A one-dimensional cluster A₃B₃ with contact forces

The real line holds three bosons A of mass 5 and three bosons B of mass 4. H = Σpᵢ²/2mᵢ + Σgᵢⱼδ(xᵢ − xⱼ) over 15 pairs (ħ = 1), where g(AA) = −1, g(AB) = −4 and g(BB) = −2. Is A₃B₃ stable, and where is the bottom E of its spectrum?

Decimal bounds, including those on the margin of stability, are rounded outwards (lower ones down, upper ones up). Percentages come from the printed bounds.

A pair of reduced mass μ has the cusp exp(−κ|x|), with κ = −μg: κ(AA) = 1 × 5/2 = 5/2, κ(AB) = 4 × 20/9 = 80/9 and κ(BB) = 2 × 2 = 4. So A₂ is bound at −½ × 5/2 × 1 = −5/4, AB is bound at −½ × 80/9 × 4 = −160/9 and B₂ is bound at −½ × 4 × 2 = −4.

Hall–Post: the internal kinetic energy is the sum of the pairs' relative ones with weights (mᵢ + mⱼ)/27, and each weight divides that pair's energy. That gives E ≥ −3 × (5/4)/(10/27) − 9 × (160/9)/(1/3) − 3 × 4/(8/27) = −4245/8 = −530.6250.

Barta: E is at least the least Hψ/ψ of any positive ψ. The product ψ of the 15 cusps cancels every δ, and decays in each gap at the rate a = Σκ of the pairs spanning it. With vᵢ = −∂ᵢ ln ψ/mᵢ, the ten orderings up to reflection have
ordering | a | v | Hψ/ψ = −Σ½mv² | probability, rounded to sum to 1
AAABBB | 95/3, 175/3, 80, 184/3, 104/3 | −19/3, −16/3, −13/3, 14/3, 20/3, 26/3 | −501 | 0.0563
AABABB | 95/3, 175/3, 517/9, 184/3, 104/3 | −19/3, −16/3, 2/9, −7/9, 20/3, 26/3 | −3709/9 | 0.0785
AABBAB | 95/3, 175/3, 517/9, 437/9, 104/3 | −19/3, −16/3, 2/9, 20/9, 25/9, 26/3 | −28421/81 | 0.0991
AABBBA | 95/3, 175/3, 517/9, 437/9, 95/3 | −19/3, −16/3, 2/9, 20/9, 38/9, 19/3 | −8567/27 | 0.1085
ABAABB | 95/3, 437/9, 517/9, 184/3, 104/3 | −19/3, −38/9, −16/9, −7/9, 20/3, 26/3 | −31141/81 | 0.0942
ABABAB | 95/3, 437/9, 517/9, 437/9, 104/3 | −19/3, −38/9, −16/9, 20/9, 25/9, 26/3 | −2909/9 | 0.1191
ABABBA | 95/3, 437/9, 517/9, 437/9, 95/3 | −19/3, −38/9, −16/9, 20/9, 38/9, 19/3 | −23461/81 | 0.1303
ABBAAB | 95/3, 437/9, 517/9, 437/9, 104/3 | −19/3, −38/9, −20/9, 16/9, 25/9, 26/3 | −2909/9 | 0.1191
BAAABB | 104/3, 437/9, 517/9, 184/3, 104/3 | −26/3, −25/9, −16/9, −7/9, 20/3, 26/3 | −11287/27 | 0.0861
BAABAB | 104/3, 437/9, 517/9, 437/9, 104/3 | −26/3, −25/9, −16/9, 20/9, 25/9, 26/3 | −28901/81 | 0.1088
The least value, in AAABBB, proves E ≥ −501. The probabilities go as 1/Πa, and averaging with their unrounded values gives E ≤ −355.5209.

The v need not be a gradient. Squaring ∂ᵢ + mᵢvᵢ proves E ≥ −max Σ½mv² whenever the separation speeds of two neighbours, before and after their exchange, add up to at least −2g: 2 for AA, 8 for AB and 4 for BB. The optimum rounds to this, with v reversed and negated in mirror images.
ordering | v | Σ½mv²
AAABBB | −5.48, −4.48, −3.48, 3.61, 5.61, 7.61 | 360.3606
AABABB | −6.08, −5.08, −0.54, 0.37, 6.03, 8.03 | 359.54105
AABBAB | −6.36, −5.36, −0.36, 1.64, 3.98, 8.42 | 359.9802
AABBBA | −6.52, −5.52, −0.09, 1.91, 3.91, 7.47 | 359.84285
ABAABB | −6.71, −4.48, −1.02, −0.02, 6.09, 8.09 | 360.37545
ABABAB | −7.05, −4.52, −1.52, 1.91, 3.8, 8.55 | 360.49425
ABABBA | −7.23, −4.38, −1.81, 2.19, 4.19, 7.44 | 360.3297
ABBAAB | −7.19, −4.25, −2.25, 2.32, 3.32, 8.47 | 359.98405
BAAABB | −8.29, −2.52, −1.52, −0.52, 6, 8 | 359.7762
BAABAB | −8.5, −3.03, −2.03, 1.97, 3.45, 8.51 | 360.11275
In BAABAB, for instance, BA has 5.47 + 2.53 = 8 with ABABAB, AA has 2 × 1 = 2, AB has 4 + 4 = 8 with BABAAB, BA has 1.48 + 6.52 = 8 with BAAABB and AB has 5.06 + 2.94 = 8 with BAABBA. Hence E ≥ −360.49425.

For an upper bound, let the rate in a gap depend freely on the two groups that it separates: a = 33.6 for A–A₂B₃, 33.6 for B–A₃B₂, 58.4 for A₂–AB₃, 50.5 for AB–A₂B₂, 58.3 for B₂–A₃B, 74.2 for A₃–B₃ and 58.8 for A₂B–AB₂.
ordering | probability, rounded to sum to 1 | v | Σ½mv² | contacts Σga
AAABBB | 0.0674 | −6.72, −4.96, −3.16, 3.975, 6.175, 8.4 | 448.3 | −33.6 − 58.4 − 296.8 − 116.6 − 67.2 = −572.6
AABABB | 0.0850 | −6.72, −4.96, −0.1, 0.1, 6.175, 8.4 | 391.8 | −33.6 − 233.6 − 235.2 − 233.2 − 67.2 = −802.8
AABBAB | 0.0982 | −6.72, −4.96, −0.1, 2.075, 3.38, 8.4 | 352.7 | −33.6 − 233.6 − 117.6 − 202 − 134.4 = −721.2
AABBBA | 0.0982 | −6.72, −4.96, −0.1, 2.075, 4.225, 6.72 | 331.6 | −33.6 − 233.6 − 117.6 − 101 − 134.4 = −620.2
ABAABB | 0.0984 | −6.72, −4.225, −1.66, 0.1, 6.175, 8.4 | 372.9 | −134.4 − 202 − 58.8 − 233.2 − 67.2 = −695.6
ABABAB | 0.1136 | −6.72, −4.225, −1.66, 2.075, 3.38, 8.4 | 333.8 | −134.4 − 202 − 235.2 − 202 − 134.4 = −908
ABABBA | 0.1136 | −6.72, −4.225, −1.66, 2.075, 4.225, 6.72 | 312.7 | −134.4 − 202 − 235.2 − 101 − 134.4 = −807
ABBAAB | 0.1136 | −6.72, −4.225, −2.075, 1.66, 3.38, 8.4 | 333.8 | −134.4 − 101 − 235.2 − 50.5 − 134.4 = −655.5
BAAABB | 0.0984 | −8.4, −3.38, −1.66, 0.1, 6.175, 8.4 | 394.0 | −134.4 − 50.5 − 58.8 − 233.2 − 67.2 = −544.1
BAABAB | 0.1136 | −8.4, −3.38, −1.66, 2.075, 3.38, 8.4 | 354.9 | −134.4 − 50.5 − 235.2 − 202 − 134.4 = −756.5
The unrounded entries give E ≤ −357.9110, and sums of 3, 8 and 24 such functions, which lack in–out correlation between identical particles, give −358.1607, −358.3709 and −358.4615 (1.4 s).

Against E ≤ −358.4615, relative gaps are 48% for Hall–Post, 40% for Barta and 0.45% for the unrounded v, whose bound is −360.0833 (30 ms). Uncertified, the optimum's multipliers (and the trial state) give probability 0.113 (0.114) to BAABAB, 0.107 (0.113) to ABBAAB and 0.109 (0.113) to ABABAB, the trial state's three likeliest orderings, while ⟨δ⟩ is 14.09 (14.45) for AA, 16.41 (16.27) for AB and 14.55 (14.53) for BB.

The same bound on the fragments gives thresholds of at least −216.0938 for A + A₂B₃, at least −199.4696 for B + A₃B₂, at least −133.2474 for AB + A₂B₂, at least −101.7174 for A₂ + AB₃, at least −94.6107 for A₂B + AB₂, at least −85.2466 for B₂ + A₃B and −21 for A₃ + B₃. So A₃B₃ is stable, by at least 142.3677, or about 40% of |E|.